Three-index conditions on a few orbitals: HMgAsH₂, (6e, 7o)

The model geometry is Cs, with these bond lengths in Å: Mg–As 2.56; Mg–H1 1.72; As–H2, As–H3 1.52. Angles: As–Mg–H1 180°, H2–As–Mg 88°, H2–As–H3 92°. H is the Coulomb Hamiltonian of 6 electrons in the 7 natural orbitals of a ¹A′ CASSCF/cc-pVDZ solution, with 21 inner orbitals (15 a′, 6 a″) kept full. This finite model is defined by its integrals in double precision, and its lower bounds say nothing about the continuum.

Orbitals (Cs labels; main atomic weights; outer means beyond the valence shells):
1 (a′): σ(Mg–As); As 4p 60%, As 4s 15%
2 (a′): σ(Mg–As); As 4p 61%, Mg 3s 17%
3 (a′): σ(Mg–H1); H1 1s 65%, As 4p 15%
4 (a′): σ*(Mg–As, Mg–H1); Mg 3s 47%, H1 1s 22%, non-valence 10%
5 (a′): σ*(Mg–H1); Mg 3p 46%, As 4p 12%, non-valence 25%
6 (a′), 7 (a″): outer

The determinant Φ with occupations |2220000⟩ lies at −2435.5154 hartree. E is H's lowest singlet eigenvalue, in millihartree (mEh) from there, and −E will be called the correlation energy. On which orbitals must T1 and T2′ be imposed to mend the DQG lower bound?

Energy bounds are rounded outwards (lower ones down, upper ones up). The gaps and percentages that follow come from the printed numbers.

⟨H⟩ is linear in the one- and two-electron density matrices (the moments), so its minimum under conditions that every state obeys is a lower bound, here certified in interval arithmetic. The minimizing moments are called the optimum. With annihilators a, occupations n = a†a and their total N, ⟨B†B⟩ ≥ 0 for any linear combination B of monomials aa (D), a†a† (Q) or a†a (G). For aaa (T1) or a†aa (T2), the three-electron terms cancel in ⟨B†B + BB†⟩ ≥ 0. T2′ is ⟨B†B + CC†⟩ ≥ 0, where C is of type a†aa and B adds single annihilators to it. The moments are spin-invariant, and obey the sum rules ⟨X(N − 6)⟩ = ⟨XS_z⟩ = 0 for X = 1 or a†a.

Full CI (280 ¹A′ functions) gives a state Ψ with the leading weights |2220000⟩ 0.961, |2202000⟩ 0.0086, |2111100⟩ 0.0039, |2201100⟩ 0.0030, |1120110⟩ 0.0025, |2200002⟩ 0.0023 and occupations 1.988, 1.972, 1.962, 0.036, 0.022, 0.015, 0.006. Ψ proves E ≤ −43.6390 and is numerically exact, so a lower bound's gap to that is its own slack. DQG gives E ≥ −44.608 in 0.2 s, a gap of 0.969 mEh, or 2.2% of the correlation energy.

Restricted to k orbitals, T1 and T2′ are matrices with one row for each operator, or k(2k² − k + 1) spin-adapted rows. The DQG optimum, with (uncertified) occupations 1.986, 1.972, 1.961, 0.038, 0.022, 0.015, 0.007, violates them by over 10⁻⁵ on 5 of the 21 pairs, 21 of the 35 triples and 35 of the 35 quadruples of orbitals. An eigenvalue is the least value of a condition's mean square over B with coefficients of norm 1. Each line below adds the conditions on one of the most violated sets to DQG, or on all sets of a size at once, as separate matrices.
orbitals | rows | lowest eigenvalue | E ≥ | DQG gap closed
{5,7} | 14 | −0.00014 | −44.607 | 0.1%
{6,7} | 14 | −0.00008 | −44.607 | 0.1%
{4,5,6} | 48 | −0.0015 | −44.590 | 1.9%
{4,5,7} | 48 | −0.00055 | −44.604 | 0.4%
{1,2,3} | 48 | −0.00054 | −44.604 | 0.4%
{3,4,5,6} | 116 | −0.0020 | −44.540 | 7.0%
{1,4,5,6} | 116 | −0.0018 | −44.515 | 9.6%
{2,4,5,6} | 116 | −0.0017 | −44.568 | 4.1%
{4,5,6,7} | 116 | −0.0016 | −44.573 | 3.6%
all pairs | 294 | – | −44.606 | 0.2%
all triples | 1680 | – | −44.570 | 3.9%
all quadruples | 4060 | – | −44.366 | 25%

Now grow the best of those quadruples, 1 [σ(Mg–As)], 4 [σ*(Mg–As, Mg–H1)], 5 [σ*(Mg–H1)] and 6 [outer], by adding each time the orbital that exposes the lowest eigenvalue. The DQG optimum violates T2′ on the set. Take B₁ = a†₆↓a₅↑a₁↑, B₂ = a†₅↓a₅↑a₁↑, B₃ = a†₄↓a₄↑a₁↑ and B₄ = a†₆↓a₆↑a₁↑ (braces are anticommutators).
rounded mean of | Ψ | DQG
{B₁†, B₁} = n₁↑n₅↑(1−n₆↓) + (1−n₁↑)(1−n₅↑)n₆↓ = n₆↓ + n₁↑n₅↑ − n₁↑n₆↓ − n₅↑n₆↓ | 0.00892 | 0.00726
{B₂†, B₂} = n₁↑n₅↑(1−n₅↓) + (1−n₁↑)(1−n₅↑)n₅↓ | 0.00542 | 0.00478
{B₃†, B₃} = n₁↑n₄↑(1−n₄↓) + (1−n₁↑)(1−n₄↑)n₄↓ | 0.00575 | 0.00475
{B₄†, B₄} = n₁↑n₆↑(1−n₆↓) + (1−n₁↑)(1−n₆↑)n₆↓ | 0.00145 | 0.00111
{B₁†, B₂} = −[n₁↑n₅↑ − (1−n₁↑)(1−n₅↑)]a†₅↓a₆↓ = (1 − n₁↑ − n₅↑)a†₅↓a₆↓ | −0.00015 | −0.00048
{B₁†, B₃} = [n₁↑ + (1−n₁↑)]a†₄↓a†₅↑a₆↓a₄↑ = a†₄↓a†₅↑a₆↓a₄↑ | −0.00119 | −0.00129
{B₁†, B₄} = [n₁↑(1−n₆↓) − (1−n₁↑)n₆↓]a†₅↑a₆↑ = (n₁↑ − n₆↓)a†₅↑a₆↑ | 0.00162 | 0.00200
{B₂†, B₃} = [n₁↑ + (1−n₁↑)]a†₄↓a†₅↑a₅↓a₄↑ = a†₄↓a†₅↑a₅↓a₄↑ | −0.00479 | −0.00425
{B₂†, B₄} = [n₁↑ + (1−n₁↑)]a†₅↑a†₆↓a₆↑a₅↓ = a†₅↑a†₆↓a₆↑a₅↓ | 0.00036 | 0.00055
{B₃†, B₄} = [n₁↑ + (1−n₁↑)]a†₄↑a†₆↓a₆↑a₄↓ = a†₄↑a†₆↓a₆↑a₄↓ | 0.00012 | 0.00039
For B = B₁ + 2B₂ + 2B₃ − 2B₄, the last column gives ⟨B†B + BB†⟩ = 0.00726 + 4×0.00478 + 4×0.00475 + 4×0.00111 − 4×0.00048 − 4×0.00129 − 4×0.00200 − 8×0.00425 − 8×0.00055 − 8×0.00039 = −0.00678, against 0.00540 in Ψ. With 116 rows on {1,4,5,6} (0.3 s), E ≥ −44.515: 9.6% of the DQG gap is closed.

Adding orbital 2, 3 or 7 would expose an eigenvalue of −0.0016, −0.0011 or −0.00091, so 2 [σ(Mg–As)] is next. The previous optimum violates T1 on the enlarged set. Take B₁ = a₆↑a₅↑a₂↑, B₂ = a₅↑a₄↑a₂↑ and B₃ = a₅↑a₄↑a₁↑.
rounded mean of | Ψ | optimum
{B₁†, B₁} = n₂↑n₅↑n₆↑ + (1−n₂↑)(1−n₅↑)(1−n₆↑) = 1 − n₂↑ − n₅↑ − n₆↑ + n₂↑n₅↑ + n₂↑n₆↑ + n₅↑n₆↑ | 0.00535 | 0.00511
{B₂†, B₂} = n₂↑n₄↑n₅↑ + (1−n₂↑)(1−n₄↑)(1−n₅↑) | 0.00361 | 0.00327
{B₃†, B₃} = n₁↑n₄↑n₅↑ + (1−n₁↑)(1−n₄↑)(1−n₅↑) | 0.00165 | 0.00099
{B₁†, B₂} = −[n₂↑n₅↑ − (1−n₂↑)(1−n₅↑)]a†₆↑a₄↑ = (1 − n₂↑ − n₅↑)a†₆↑a₄↑ | −0.00114 | −0.00154
{B₁†, B₃} = −[n₅↑ + (1−n₅↑)]a†₂↑a†₆↑a₄↑a₁↑ = −a†₂↑a†₆↑a₄↑a₁↑ | −0.00193 | −0.00230
{B₂†, B₃} = [n₄↑n₅↑ − (1−n₄↑)(1−n₅↑)]a†₂↑a₁↑ = −(1 − n₄↑ − n₅↑)a†₂↑a₁↑ | 0.00111 | 0.00151
For B = B₁ − B₂ + 3B₃, the last column gives ⟨B†B + BB†⟩ = 0.00511 + 0.00327 + 9×0.00099 + 2×0.00154 − 6×0.00230 − 6×0.00151 = −0.00249, against 0.00785 in Ψ.
The previous optimum violates T2′ on the enlarged set. Take B₁ = a†₄↓a₆↑a₄↑, B₂ = a†₂↓a₆↑a₁↑, B₃ = a†₆↓a₆↑a₅↑ and B₄ = a†₆↓a₆↑a₄↑.
rounded mean of | Ψ | optimum
{B₁†, B₁} = n₄↑(1−n₄↓)n₆↑ + (1−n₄↑)n₄↓(1−n₆↑) = n₄↓ − n₄↑n₄↓ + n₄↑n₆↑ − n₄↓n₆↑ | 0.006567 | 0.005845
{B₂†, B₂} = n₁↑(1−n₂↓)n₆↑ + (1−n₁↑)n₂↓(1−n₆↑) | 0.004726 | 0.004336
{B₃†, B₃} = n₅↑n₆↑(1−n₆↓) + (1−n₅↑)(1−n₆↑)n₆↓ | 0.003539 | 0.003583
{B₄†, B₄} = n₄↑n₆↑(1−n₆↓) + (1−n₄↑)(1−n₆↑)n₆↓ | 0.003294 | 0.003207
{B₁†, B₂} = [n₆↑ + (1−n₆↑)]a†₂↓a†₄↑a₄↓a₁↑ = a†₂↓a†₄↑a₄↓a₁↑ | 0.000156 | 0.000288
{B₁†, B₃} = [n₆↑ + (1−n₆↑)]a†₄↑a†₆↓a₅↑a₄↓ = a†₄↑a†₆↓a₅↑a₄↓ | −0.001188 | −0.001138
{B₁†, B₄} = −[n₄↑n₆↑ − (1−n₄↑)(1−n₆↑)]a†₆↓a₄↓ = (1 − n₄↑ − n₆↑)a†₆↓a₄↓ | 0.000191 | −0.000006
{B₂†, B₃} = [n₆↑ + (1−n₆↑)]a†₁↑a†₆↓a₅↑a₂↓ = a†₁↑a†₆↓a₅↑a₂↓ | 0.002990 | 0.003355
{B₂†, B₄} = [n₆↑ + (1−n₆↑)]a†₁↑a†₆↓a₄↑a₂↓ = a†₁↑a†₆↓a₄↑a₂↓ | −0.002422 | −0.002331
{B₃†, B₄} = [n₆↑(1−n₆↓) − (1−n₆↑)n₆↓]a†₅↑a₄↑ = (n₆↑ − n₆↓)a†₅↑a₄↑ | −0.000572 | −0.000530
For B = B₁ − 4B₂ + 4B₃ − 2B₄, the last column gives ⟨B†B + BB†⟩ = 0.005845 + 16×0.004336 + 16×0.003583 + 4×0.003207 − 8×0.000288 − 8×0.001138 + 4×0.000006 − 32×0.003355 − 16×0.002331 + 16×0.000530 = −0.002183, against 0.015187 in Ψ. With 230 rows on {1,2,4,5,6} (0.7 s), E ≥ −44.302: 32% of the DQG gap is closed.

Adding orbital 3 or 7 would expose an eigenvalue of −0.0025 or −0.00055, so 3 [σ(Mg–H1)] is next. The previous optimum violates T1 on the enlarged set. Take B₁ = a₄↑a₂↑a₁↑, B₂ = a₄↑a₃↑a₁↑ and B₃ = a₅↑a₂↑a₁↑.
rounded mean of | Ψ | optimum
{B₁†, B₁} = n₁↑n₂↑n₄↑ + (1−n₁↑)(1−n₂↑)(1−n₄↑) = 1 − n₁↑ − n₂↑ − n₄↑ + n₁↑n₂↑ + n₁↑n₄↑ + n₂↑n₄↑ | 0.012115 | 0.011769
{B₂†, B₂} = n₁↑n₃↑n₄↑ + (1−n₁↑)(1−n₃↑)(1−n₄↑) | 0.004973 | 0.004859
{B₃†, B₃} = n₁↑n₂↑n₅↑ + (1−n₁↑)(1−n₂↑)(1−n₅↑) | 0.004682 | 0.004100
{B₁†, B₂} = [n₁↑n₄↑ − (1−n₁↑)(1−n₄↑)]a†₂↑a₃↑ = −(1 − n₁↑ − n₄↑)a†₂↑a₃↑ | 0.001890 | 0.001601
{B₁†, B₃} = [n₁↑n₂↑ − (1−n₁↑)(1−n₂↑)]a†₄↑a₅↑ = −(1 − n₁↑ − n₂↑)a†₄↑a₅↑ | 0.005754 | 0.005455
{B₂†, B₃} = [n₁↑ + (1−n₁↑)]a†₃↑a†₄↑a₅↑a₂↑ = a†₃↑a†₄↑a₅↑a₂↑ | 0.003849 | 0.003513
For B = 2B₁ + 3B₂ − 5B₃, the last column gives ⟨B†B + BB†⟩ = 4×0.011769 + 9×0.004859 + 25×0.004100 + 12×0.001601 − 20×0.005455 − 30×0.003513 = −0.001971, against 0.002397 in Ψ. With 402 rows on {1,2,3,4,5,6} (2.2 s), E ≥ −43.7174: 92% of the DQG gap is closed.

Orbital 7 [outer] comes last. With 644 rows on {1,2,3,4,5,6,7} (3.2 s), E ≥ −43.6455: 99.3% of the DQG gap is closed, and 0.0065 mEh (0.015% of the correlation energy) is left.

Leaving one orbital out loses part of the full gain, from DQG to T1 and T2′ on all orbitals:
orbital | occupation in Ψ | E ≥ | share of the full gain lost
1 [σ(Mg–As)] | 1.988 | −44.209 | 59%
2 [σ(Mg–As)] | 1.972 | −44.311 | 69%
3 [σ(Mg–H1)] | 1.962 | −44.285 | 66%
4 [σ*(Mg–As, Mg–H1)] | 0.036 | −44.330 | 71%
5 [σ*(Mg–H1)] | 0.022 | −44.364 | 75%
6 [outer] | 0.015 | −44.283 | 66%
7 [outer] | 0.006 | −43.7174 | 7.5%

So 6 of the 7 orbitals, with 62% of the rows, bring 93% of what all 7 gain.